Free energy of a spin-1 Heisenberg cluster of seven sites

Quantum spins a, b, c, d, e, f, g of size 1 have H = ΣJ S·S′ = a·b + a·e + b·e + c·e + c·g + d·e + d·f + f·g. With ħ and Boltzmann's constant 1, bound F = −T ln Z at T = 2.

Bounds are rounded outwards (lower ones down, upper ones up), and the gaps between them come from the printed numbers.

There are 3⁷ = 2187 states. With X = S(S + 1) = 2, the means mₙ of Hⁿ over them are m₁ = 0, m₂ = ΣJ²XX′/3 = (8×2²)/3 = 32/3 and, with one triangle, abe, m₃ = (2/3)ΣΠ(JX) − ΣJ³XX′/6 = (2/3)(8) − 32/6 = 0. Exact integer traces give the next ones as 880/3, 40/27, 307816/27, 3248/9.

Adding angular momenta, (a·b + a·e + b·e) ≥ −3, e·(c + d) ≥ −3, g·(c + f) ≥ −3 and d·f ≥ −2, so H ≥ −11. Parallel spins give the ceiling 8.

Z/2187 is the mean over the spectrum of φ(x) = exp(−(1/2)x), whose derivatives alternate in sign. A Gauss, Radau or Lobatto rule replaces the spectrum by a few weighted nodes with the same first K moments. It fixes none, one or both of those two ends as nodes, and the others are the roots of an orthogonal polynomial. By Hermite's remainder it overestimates Z if it has a node at −11, and otherwise underestimates it.
K = 2: Radau gives (32/395) φ(−11) + (363/395) φ(32/33) ≈ 19.82 + 0.57, so F ≥ −21.411.
   Radau gives (6/7) φ(−4/3) + (1/7) φ(8) ≈ 1.669 + 0.003, so F ≤ −16.408.
K = 3: Lobatto gives 0.036574 φ(−11) + 0.8682 φ(−12/29) + (331/3477) φ(8) ≈ 8.949 + 1.068 + 0.002, so F ≥ −19.990.
   Gauss, from the roots of 3x² − 32, gives 0.5000 φ(−4√6/3) + 0.5000 φ(4√6/3) ≈ 2.560 + 0.098, so F ≤ −17.335.
K = 4: Radau, from the roots of 662x² − 1111x − 5984, gives 0.012478 φ(−11) + 0.6045 φ(−2.282) + 0.3830 φ(3.961) ≈ 3.053 + 1.892 + 0.053, so F ≥ −18.599.
   Radau, from the roots of 40x² + 101x − 292, gives 0.3344 φ(−4.245) + 0.6218 φ(1.720) + (101/2307) φ(8) ≈ 2.793 + 0.263 + 0.001, so F ≤ −17.615.
K = 5: Lobatto, from the roots of 61866x² + 60139x − 491376, gives 0.005874 φ(−11) + 0.4340 φ(−3.346) + 0.5269 φ(2.374) + 0.03326 φ(8) ≈ 1.437 + 2.312 + 0.161 + 0.001, so F ≥ −18.109.
   Gauss, from the roots of 1818x³ − 15x² − 49995x + 160, gives 0.1942 φ(−5.242) + 0.6121 φ(0.003200) + 0.1937 φ(5.247) ≈ 2.670 + 0.611 + 0.014, so F ≤ −17.765.
K = 6: Radau, from the roots of x³ − 1.998345x² − 24.16013x + 18.07702, gives 0.00251261 φ(−11) + 0.275539 φ(−4.40987) + 0.576502 φ(0.720747) + 0.145446 φ(5.68746) ≈ 0.615 + 2.499 + 0.402 + 0.008, so F ≥ −17.900.
   Radau, from the roots of x³ + 3.3882x² − 18.924x − 24.706, gives 0.12492 φ(−5.8892) + 0.5310 φ(−1.149) + 0.3234 φ(3.650) + 0.02069 φ(8) ≈ 2.374 + 0.943 + 0.052 + 0.0004, so F ≤ −17.810.

Twenty traces took 3 s. Gaps are relative to −T ln 2187 − F, which is 2.45 at the last row's midpoint, and K = 11 is skipped.
K | F ≥ | F ≤ | gap
6 | −17.900 | −17.810 | 3.7%
7 | −17.847 | −17.824 | 0.94%
8 | −17.8339 | −17.8289 | 0.20%
9 | −17.83077 | −17.82979 | 0.040%
10 | −17.83020 | −17.83001 | 0.0078%
12 | −17.8300592 | −17.8300542 | 0.00020%
13 | −17.83005593 | −17.83005524 | 2.8×10⁻⁵%
For the lower bound at K = 6, the bond-by-bond floor −16 gives −18.058, and the floor −8.54 from a certified diagonalization gives −17.860.

The susceptibility has χT = tr M²e^(−H/T)/Z, with M = ΣSᶻ. The same rules bound that trace, on the spectrum weighted by M², and it is divided by the opposite bound on Z. The mean of M² over all states is ΣX/3 = 14/3, that of M²H is (2/9)ΣJXX′ = 64/9, and higher powers of H give 544/9, 5968/27, 155984/81, 2320208/243. With K = 12:
T | F ≥ | F ≤ | χT ≥ | χT ≤
8 | −62.186 | −62.185 | 3.862 | 3.863
4 | −32.065 | −32.064 | 3.221 | 3.222
2 | −17.831 | −17.830 | 2.343 | 2.344
1 | −11.780 | −11.776 | 1.49 | 1.51
1/2 | −9.90 | −9.52 | 0.41 | 2.60